The curvature of the energy in N for hard-core bosons on a triangle with three tails

The bonds ⟨ij⟩ are 1–2, 1–3, 1–4, 2–3, 2–5, 3–6. N bosons, at most one to a site, have H = Σ [V nᵢnⱼ − t(bᵢ†bⱼ + bⱼ†bᵢ)]. With E(N) the lowest eigenvalue, is G = E(N + 1) + E(N − 1) − 2E(N) positive?
  (a) N = 4; t = 1; V = 4
  (b) N = 4; t = 1 on 1–2, 1–3, 2–3 and 2 elsewhere; V = −1 on 1–2, 1–3, 2–3 and 4 elsewhere

Bounds are rounded outwards (lower ones down, upper ones up). Percentages come from the rounded numbers as printed.

(a) Take N = 3. No off-diagonal element is positive, so by Perron–Frobenius some ground state is nonnegative and has every symmetry. Up to the site permutations (1 2 3)(4 5 6) and (1 2)(4 5), the amplitudes (with their weights) are ψ₁ on 111000 (1), ψ₂ on 110100 (6), ψ₃ on 110001 (3), ψ₄ on 100110 (6), ψ₅ on 100011 (3), ψ₆ on 000111 (1). The weight w counts the configurations that share an amplitude. H is symmetric for the squared norm Σ wψ², and ⟨H⟩ = Σ wψ(Hψ)/Σ wψ². On the amplitudes, H acts as
  (Hψ)₁ = 12ψ₁ − 3ψ₃
  (Hψ)₂ = 7ψ₂ − ψ₃ − ψ₄
  (Hψ)₃ = −ψ₁ − 2ψ₂ + 4ψ₃ − 2ψ₅
  (Hψ)₄ = −ψ₂ + 3ψ₄ − ψ₅
  (Hψ)₅ = −2ψ₃ − 2ψ₄ − ψ₆
  (Hψ)₆ = −3ψ₅
For any positive ψ, the lowest level is a weighted average of the entry-by-entry ratios Hψ/ψ, as the overlap of ψ with that nonnegative ground state shows. So the least ratio is a lower bound (Barta), while ⟨H⟩ is an upper bound. ψ = (2, 2, 9, 5, 25, 32) gives Hψ = (−3, 0, −20, −12, −60, −75), with ratios of about −1.5, 0, −2.22, −2.4, −2.4, −2.34. The least gives E(3) ≥ −12/5 = −2.4, and ⟨H⟩ = (−6 − 540 − 360 − 4500 − 2400)/(4 + 24 + 243 + 150 + 1875 + 1024) = −3903/1660 ≤ −2.3512.

Take N = 4. The amplitudes (with their weights) are ψ₁ on 111100 (3), ψ₂ on 110110 (3), ψ₃ on 110101 (6), ψ₄ on 100111 (3). Now
  (Hψ)₁ = 16ψ₁ − 2ψ₃
  (Hψ)₂ = 12ψ₂ − 2ψ₃
  (Hψ)₃ = −ψ₁ − ψ₂ + 7ψ₃ − ψ₄
  (Hψ)₄ = −2ψ₃ + 2ψ₄
ψ = (1, 1, 5, 25) gives Hψ = (6, 2, 8, 40), with ratios 6, 2, 1.6, 1.6. The least gives E(4) ≥ 8/5 = 1.6, and ⟨H⟩ = (18 + 6 + 240 + 3000)/(3 + 3 + 150 + 1875) = 1088/677 ≤ 1.6071.

Take N = 5. The amplitudes (with their weights) are ψ₁ on 111110 (3), ψ₂ on 110111 (3). Now
  (Hψ)₁ = 20ψ₁ − ψ₂
  (Hψ)₂ = −ψ₁ + 10ψ₂
ψ = (1, 10) gives Hψ = (10, 99), with ratios 10, 9.9. The least gives E(5) ≥ 99/10 = 9.9, and ⟨H⟩ = (30 + 2970)/(3 + 300) = 1000/101 ≤ 9.9010.

Hence G ≥ 9.9 − 2.4 − 2·1.6071 = 4.2858 and G ≤ 9.901 − 2.3512 − 2·1.6 = 4.3498, a range of 1.5% of the uncertified numerical value 4.334. So G > 0, and at any chemical potential μ strictly between 4.0071 and 8.2929, E − μN is lower at N = 4 than at 3 or 5.

(b) Take N = 3. Up to the site permutations (1 2 3)(4 5 6) and (1 2)(4 5), the amplitudes (with their weights) are ψ₁ on 111000 (1), ψ₂ on 110100 (6), ψ₃ on 110001 (3), ψ₄ on 100110 (6), ψ₅ on 100011 (3), ψ₆ on 000111 (1). Now
  (Hψ)₁ = −3ψ₁ − 6ψ₃
  (Hψ)₂ = 2ψ₂ − ψ₃ − 2ψ₄
  (Hψ)₃ = −2ψ₁ − 2ψ₂ − ψ₃ − 4ψ₅
  (Hψ)₄ = −2ψ₂ + 3ψ₄ − ψ₅
  (Hψ)₅ = −4ψ₃ − 2ψ₄ − 2ψ₆
  (Hψ)₆ = −6ψ₅
ψ = (37, 4, 26, 3, 20, 17) gives Hψ = (−267, −24, −188, −19, −144, −120), with ratios of about −7.22, −6, −7.23, −6.33, −7.2, −7.06. The least gives E(3) ≥ −94/13 ≥ −7.2308, and ⟨H⟩ = (−9879 − 576 − 14664 − 342 − 8640 − 2040)/(1369 + 96 + 2028 + 54 + 1200 + 289) ≤ −7.1765.

Take N = 4. The amplitudes (with their weights) are ψ₁ on 111100 (3), ψ₂ on 110110 (3), ψ₃ on 110101 (6), ψ₄ on 100111 (3). Now
  (Hψ)₁ = ψ₁ − 4ψ₃
  (Hψ)₂ = 7ψ₂ − 2ψ₃
  (Hψ)₃ = −2ψ₁ − ψ₂ + 2ψ₃ − 2ψ₄
  (Hψ)₄ = −4ψ₃ + 2ψ₄
ψ = (27, 5, 23, 21) gives Hψ = (−65, −11, −55, −50), with ratios of about −2.41, −2.2, −2.39, −2.38. The least gives E(4) ≥ −65/27 ≥ −2.4075, and ⟨H⟩ = (−5265 − 165 − 7590 − 3150)/(2187 + 75 + 3174 + 1323) = −5390/2253 ≤ −2.3923.

Take N = 5. The amplitudes (with their weights) are ψ₁ on 111110 (3), ψ₂ on 110111 (3). Now
  (Hψ)₁ = 5ψ₁ − 2ψ₂
  (Hψ)₂ = −2ψ₁ + 5ψ₂
ψ = (1, 1) gives Hψ = (3, 3), and the ratios are all equal, so E(5) = 3.

Hence G ≥ 3 − 7.2308 − 2·(−2.3923) = 0.5538 and G ≤ 3 − 7.1765 − 2·(−2.4075) = 0.6385, a range of 14% of the numerical value 0.604. So G > 0, and at any chemical potential μ strictly between 4.8385 and 5.3923, E − μN is lower at N = 4 than at 3 or 5.